Bosons in a Landau level at ν = 6 with V₀ and V₂ repulsion: bounds in the thermodynamic limit

Bosons are restricted to a Landau level of the infinite plane, at filling ν = 6. Pairs of relative angular momentum m have the energies V₀ = 0.5 and V₂ = 1, and the others none. The magnetic length is 1. Bound e, the least energy per particle of a translation-invariant state.

Bounds are rounded outwards (lower ones down, upper ones up). Gaps come from the printed numbers.

Uncorrelated bosons have e₀ = 2ν Σ V_m = 18. A condensate with one vortex per cell has e = ν Σ_G u(G) over the reciprocal lattice, with u = Σ V_m L_m(G²) exp(−G²/2) = (3/2 − 2 G² + (1/2) G⁴) exp(−G²/2). Averaged over translations, these bound e from above. Each u is taken at the unrounded G, and r collects the further shells and the rounding.
Triangular, G ≈ 0, 2.69, 4.67, 5.39: 6·[1.5 + 6·0.354 + 6·0.00366 + 6·0.000182 + r] ≤ 21.88, with r ≈ −0.002.
Square, G ≈ 0, 2.51, 3.54, 5.01: 6·[1.5 + 4·0.375 + 4·0.103 + 4·0.000931 + r] ≤ 20.50, with r ≈ 0.0009.
Rectangular of aspect 2.75 (the best of 32 further shapes), G ≈ 0, 1.51, 3.02, 4.16: 6·[1.5 + 2·(−0.147) + 2·0.259 + 2·0.0206 + r] ≤ 10.89, with r ≈ 0.049.

The pair projector on m has the Fourier transform 4π L_m(q²) exp(−q²/2), with Laguerre's L_m. A positive-definite interaction costs at least its Hartree energy less its self-energy, which for that projector is ν − (−1)^m per particle. Pairs with odd m don't occur, so their energies can be changed freely, and the others can be lowered. So use any pair energies w_m with w_m ≤ V_m for even m and P(x) = Σ w_m L_m(x) ≥ 0 for x = q² ≥ 0. Then e ≥ 5 Σ_even w_m + 7 Σ_odd w_m.
With w₀, …, w₃ = 0.5, 0.12, 0.36, 0, Σ w_m L_m(x) = 0.98 − 0.84 x + 0.36 x²/2!. An exact root count shows P ≥ 0, with a local minimum of 0 at q ≈ 1.53. So e ≥ 5·0.86 + 7·0.12 ≥ 5.14.
With w₀, …, w₅ = 0.5, 0.122, 0.333, 0.109, 0, −0.01, Σ w_m L_m(x) = 1.054 − 1.065 x + 0.56 x²/2! − 0.009 x³/3! − 0.05 x⁴/4! + 0.01 x⁵/5!. An exact root count shows P ≥ 0, with local minima of 0.00075 at q ≈ 1.43 and 0.39 at q ≈ 4.01. So e ≥ 5·0.833 + 7·0.221 ≥ 5.71.

The table gives the best such bound, with w_m to six places, as more m are used, so its rows are separate certificates that can beat the more coarsely rounded working above. It also describes the dual optimum (uncertified): the rings where P = 0, which carry all its structure factor, and its pairs per particle in each channel, which would be 12 without correlations.
m ≤ | e ≥ | gap | first rings, q | pairs, m = 0, 2, … | time
1 | 2.50 | 118% | – | 5.00 | 70 ms
3 | 5.14 | 81% | 1.52 | 10.3, 0 | 0.3 s
5 | 5.72 | 73% | 1.43, 4.04 | 11.4, 0, 18.7 | 0.3 s
7 | 5.72 | 73% | 1.43, 4.04 | 11.4, 0, 18.7, 11.8 | 0.2 s
9 | 5.75 | 72% | 1.43, 3.90 | 11.5, 0, 17.8, 19.6 | 0.3 s
13 | 5.76 | 72% | 1.43, 3.84, 4.85 | 11.5, 0, 17.5, 20.5 | 0.4 s
21 | 5.77 | 72% | 1.42, 3.82, 4.68 | 11.6, 0, 17.4, 20.6 | 0.7 s
33 | 5.77 | 72% | 1.42, 3.81, 4.66 | 11.6, 0, 17.4, 20.6 | 1 s
So 5.77 ≤ e ≤ 10.89, with the lower bound from the row m ≤ 21, whose own certificate isn't printed. Gaps are shares of e₀ − 10.89 = 7.11, and include the trial state's error.

Other fillings, with m ≤ 21:
ν | e ≥ | e ≤ | best state tried
2/3 | 0.24 | 1.21 | rectangular of aspect 2.75
3/2 | 1.07 | 2.73 | rectangular of aspect 2.75
3 | 2.61 | 5.45 | rectangular of aspect 2.75
20 | 20.70 | 36.29 | rectangular of aspect 2.75